A vacancy with 15 nuclei, in a field

An electron spin 1/2 has H = 2000 Sᶻ + Σ A S·I (model values, MHz) with 3 × ¹¹B (I = 3/2, A = 60), 3 × ¹⁴N (I = 1, A = 24), 3 × ¹¹B (I = 3/2, A = 12), 3 × ¹⁴N (I = 1, A = 8) and 3 × ¹⁴N (I = 1, A = 6). Bound the lowest energy E at M = Sᶻ + Σ Iᶻ = −15/2, −1/2 and 11/2.

Bounds are rounded outwards (lower ones down, upper ones up), and the pieces' minima and the coefficients in Hψ/ψ are rounded down. Gains and percentages come from the printed bounds.

A star of bonds has no sign problem, so by Perron–Frobenius each group's total spin K is maximal in the lowest state, K = (9/2, 3, 9/2, 3, 3). Give each a piece A S·K + βSᶻ − μm, with m = Sᶻ + Kᶻ. These sum to H − μM if Σβ = 2000 + 4μ, and then E ≥ μM + the sum of their minima. Their lower Breit–Rabi levels are −A/4 − μm − ½√(A²(K+½)² + 2Aβm + β²), or AK/2 ± β/2 − μm in the stretched states m = ±(K+½). With μ = 0, β = (1148, 392, 230, 132, 98) gives E ≥ −714.812 − 233.904 − 143.161 − 78.629 − 58.476 = −1228.982 at every M.

Barta's bound is E ≥ min Hψ/ψ for any ψ > 0, with the off-diagonal elements made negative. View a group as 2K qubits with n up, and take ψ = Π zⁿ. To the diagonal energy, flip-flops add −Σ|A|z(2K − n)/2 with the electron up, and −Σ|A|n/(2z) with it down.

M = −15/2. The basis state Sᶻ = −1/2, Kᶻ = (9/2, −1, −9/2, −3, −3) gives E ≤ −(2000 + 60×9/2 − 24×1 − 12×9/2 − 8×3 − 6×3)/2 = −1075. With μ = −12.9 the minima are:
  A = 60, β = 1196, at m = 4: −15 + 51.6 − ½√(300² + 574080 + 1196²) ≥ −687.019
  A = 24, β = 631.4, at m = −3/2: −6 − 19.35 − ½√(84² − 45460.8 + 631.4²) ≥ −325.459
  A = 12, β = 88, at m = −4: −3 − 51.6 − ½√(60² − 8448 + 88²) ≥ −81.508
  A = 8, β = 22, at m = −7/2 (stretched): 12 − 11 − 45.15 ≥ −44.150
  A = 6, β = 11, at m = −7/2 (stretched): 9 − 5.5 − 45.15 ≥ −41.650
So E ≥ −687.019 − 325.459 − 81.508 − 44.150 − 41.650 + 96.75 = −1083.036. With z = (6.1, 3.4, 0.63, 0.35, 0.8), Hψ/ψ is at least:
  electron up, Σn = 10: −1167.62 + 213n₁ + 52.8n₂ + 9.78n₃ + 5.4n₄ + 5.4n₅, least at (0, 0, 0, 6, 4): −1113.62
  electron down, Σn = 11: −781 − 34.919n₁ − 15.53n₂ − 15.524n₃ − 15.429n₄ − 6.75n₅, least at (9, 2, 0, 0, 0): −1126.331
So E ≥ −1126.331 by Barta. Diagonalizing 2039 states certifies [−1079.7691, −1079.7690], with ⟨Kᶻ⟩ ≈ (4.48, −0.99, −4.49, −3.00, −3.00).

M = −1/2. The basis state Sᶻ = −1/2, Kᶻ = (9/2, 3, −3/2, −3, −3) gives E ≤ −(2000 + 60×9/2 + 24×3 − 12×3/2 − 8×3 − 6×3)/2 = −1141. With μ = −6.4 the minima are:
  A = 60, β = 1089, at m = 4: −15 + 25.6 − ½√(300² + 522720 + 1089²) ≥ −659.968
  A = 24, β = 374, at m = 5/2: −6 + 16 − ½√(84² + 44880 + 374²) ≥ −208.982
  A = 12, β = 426, at m = −2: −3 − 12.8 − ½√(60² − 20448 + 426²) ≥ −218.672
  A = 8, β = 58, at m = −7/2 (stretched): 12 − 29 − 22.4 ≥ −39.400
  A = 6, β = 27.4, at m = −5/2: −1.5 − 16 − ½√(21² − 822 + 27.4²) ≥ −27.115
So E ≥ −659.968 − 208.982 − 218.672 − 39.400 − 27.115 + 3.2 = −1150.937. With z = (5.67, 5.67, 4.91, 1.24, 1), Hψ/ψ is at least:
  electron up, Σn = 17: −1471.04 + 200.1n₁ + 80.04n₂ + 35.46n₃ + 8.96n₄ + 6n₅, least at (0, 0, 5, 6, 6): −1203.98
  electron down, Σn = 18: −781 − 35.292n₁ − 14.117n₂ − 7.222n₃ − 7.226n₄ − 6n₅, least at (9, 6, 0, 3, 0): −1205.008
So E ≥ −1205.008 by Barta. Diagonalizing 4903 states certifies [−1145.4315, −1145.4314], with ⟨Kᶻ⟩ ≈ (4.49, 2.99, −1.50, −2.99, −3.00).

M = 11/2. The basis state Sᶻ = −1/2, Kᶻ = (9/2, 3, 9/2, −3, −3) gives E ≤ −(2000 + 60×9/2 + 24×3 + 12×9/2 − 8×3 − 6×3)/2 = −1177. With μ = −5.1 the minima are:
  A = 60, β = 1177, at m = 4: −15 + 20.4 − ½√(300² + 564960 + 1177²) ≥ −708.794
  A = 24, β = 402, at m = 5/2: −6 + 12.75 − ½√(84² + 48240 + 402²) ≥ −226.113
  A = 12, β = 255.6, at m = 4: −3 + 20.4 − ½√(60² + 24537.6 + 255.6²) ≥ −135.464
  A = 8, β = 106, at m = −5/2: −2 − 12.75 − ½√(28² − 4240 + 106²) ≥ −58.853
  A = 6, β = 39, at m = −7/2 (stretched): 9 − 19.5 − 17.85 ≥ −28.350
So E ≥ −708.794 − 226.113 − 135.464 − 58.853 − 28.350 − 28.05 = −1185.624. With z = (6.3, 8.9, 19, 1.7, 1), Hψ/ψ is at least:
  electron up, Σn = 23: −2645.6 + 219n₁ + 118.8n₂ + 120n₃ + 10.8n₄ + 6n₅, least at (0, 6, 5, 6, 6): −1232
  electron down, Σn = 24: −781 − 34.762n₁ − 13.349n₂ − 6.316n₃ − 6.353n₄ − 6n₅, least at (9, 6, 3, 6, 0): −1231.018
So E ≥ −1232 by Barta. Diagonalizing 3092 states certifies [−1181.0052, −1181.0051], with ⟨Kᶻ⟩ ≈ (4.50, 3.00, 4.50, −3.00, −3.00).

Each bound's distance from the upper end of E's enclosure, relative to that end's gain below the basis state. The last two bounds optimize a log ψ that is quadratic in the n's:
M | gain | pieces | Barta | quadratic, lower | quadratic, upper
−15/2 | 4.769 | 69% | 976% | −1081.85 (44%) | −1079.7642 (0.10%)
−1/2 | 4.4314 | 124% | 1344% | −1148.09 (60%) | −1145.4276 (0.086%)
11/2 | 4.0051 | 115% | 1273% | −1182.34 (33%) | −1181.0049 (<0.01%)